Temple's bound with a proved gap for a 16-site piece of the square lattice in the Hubbard model

The sites, with one orbital each, lie on a square grid:

 1   2   3   4   5   6   7
 8       9      10  11  12
        13  14  15  16

The 19 nearest-neighbour bonds are 1–2–…–7, 10–11–12, 13–14–15–16, 1–8, 3–9, 5–10, 6–11, 7–12, 9–13, 10–15 and 11–16. The Hamiltonian is H = −Σ tᵢⱼhᵢⱼ + U Σ nᵢ↑nᵢ↓, where hᵢⱼ = Σσ (c†ᵢσ cⱼσ + h.c.) hops along a bond. The hopping tᵢⱼ is 0.5 on the diagonals 2–8, 2–9, 4–9, 4–10, 5–11, 6–10, 6–12, 7–11, 9–14, 10–14, 10–16, 11–15 and 12–16, and 1 on the other bonds, with U = 8.

With four electrons and total spin 0, this finite lattice model has 5,440 multiplets, with energies E₀ ≤ E₁ ≤ …. We bound E₀ from both sides, using only products of the Hamiltonian with vectors.

Bounds are rounded outwards: lower ones (including Temple's ρ) down, and upper ones (the mean energies) up. Differences and percentages come from the printed numbers.

Temple's inequality says that a state with mean energy m and variance σ² gives E₀ ≥ m − σ²/(ρ − m), provided that m < ρ ≤ E₁. It follows from ⟨(H − E₀)(H − ρ)⟩ ≥ 0. A Ritz value for E₁ is an upper bound, so it can't serve as ρ. But the repulsion is positive, so no level Eⱼ falls as U grows, and at U = 0 all are known. The one-electron levels are −3.7658, −2.5249, −1.8457, −1.4987, −1.2655, −0.7021, 0.2522, 0.3674, 0.8423, 1, 1.1763, 1.3261, 1.3735, 1.6693, 1.7355 and 1.8603. Listing their occupations from the lowest up, the free singlets begin:

level | occupations | energy
E₀ | 22 | −12.5814
E₁ | 211 | −11.9022
E₂ | 2101 | −11.5552
E₃ | 21001 | −11.3220
E₄ | 202 | −11.2230
E₅ | 2011 | −10.8760

The free E₁ gives ρ = −11.903, but at U = 8 the best trial state has m = −11.450551, which is above it. So start from E₄ ≥ −11.224 and raise U in steps, with the start and the steps planned from the numerical low spectrum up to the final U. Eⱼ ≥ x means that at most j levels lie below x, so finding i of them in a window under x leaves at most j − i below the window, there and at all larger U. Residuals verify each value to 10⁻⁴ (0.1 s in all, without the planning).

U | known | eigenvalues found below that | conclusion
0.3 | E₄ ≥ −11.224 | −11.2311 | E₃ ≥ −11.232
1.3 | E₃ ≥ −11.232 | −11.2367 | E₂ ≥ −11.237
3.3 | E₂ ≥ −11.237 | −11.2481 | E₁ ≥ −11.249

So ρ = −11.249 is valid at U = 8, whereas such a chain from E₂ or E₃ is estimated to end near −11.57 or −11.35. The trial states are Lanczos vectors grown from the free ground singlet, which has Σ⟨nᵢ↑nᵢ↓⟩ = 0.00259 + 0.02612 + 0.04913 + 0.01390 + 0.01008 + 0.02240 + 0.00593 + 0.00081 + 0.05411 + 0.03058 + 0.06062 + 0.01062 + 0.00638 + 0.00557 + 0.00770 + 0.00870 = 0.31524, and so m ≈ −12.5814 + 8×0.31524. The tridiagonal matrix begins with −10.06, 2.66, 10.15, 0.76, 1.95 on its diagonal and 4.08, 4.77, 10.01, 5.20 beside it. Lehmann's bound is Temple's for the vector of the same Krylov space that makes it highest. Widths are shares of the 1.39 that m gains in all.

Lanczos steps | m ≥ E₀ | σ² | ρ − m | Temple | width | Lehmann | width
0 | −10.059 | 16.7 | −1.190 | no bound | – | no bound | –
1 | −11.25622 | 1.801 | 0.00722 | −260.8 | 17953% | −259.5 | 17859%
2 | −11.345 | 0.444 | 0.096 | −16.0 | 335% | −15.2 | 277%
3 | −11.407 | 0.226 | 0.158 | −12.84 | 103% | −12.33 | 66%
4 | −11.430 | 0.0670 | 0.181 | −11.81 | 27% | −11.69 | 19%
6 | −11.4447 | 0.0255 | 0.1957 | −11.58 | 9.7% | −11.508 | 4.6%
8 | −11.448 | 0.00857 | 0.199 | −11.492 | 3.2% | −11.467 | 1.4%
10 | −11.4501 | 0.00252 | 0.2011 | −11.463 | 0.93% | −11.4554 | 0.38%
12 | −11.4504 | 0.000652 | 0.2014 | −11.4537 | 0.24% | −11.4519 | 0.11%
15 | −11.450542 | 0.000050 | 0.201542 | −11.45080 | 0.019% | −11.45068 | 0.0099%
20 | −11.450551 | 0.0000015 | 0.201551 | −11.450559 | 0.00058% | −11.450556 | 0.00036%

Taking E₀ ≈ −11.450551, after six steps the upper bound is off by 0.0059 and Temple's by 0.13. The inequality allows the admixed states to sit at ρ, 0.202 above E₀, while their typical excitation energy σ²/(m − E₀) is 0.0255/0.0059 ≈ 4.3. The numerical E₁ ≈ −10.844 in place of ρ would narrow Temple's last bracket by a factor of 3.01. Temple's last bound is −11.450559, and Lehmann's best gives −11.450556 ≤ E₀ ≤ −11.450551. This singlet is nondegenerate, with the next at least 0.201551 higher.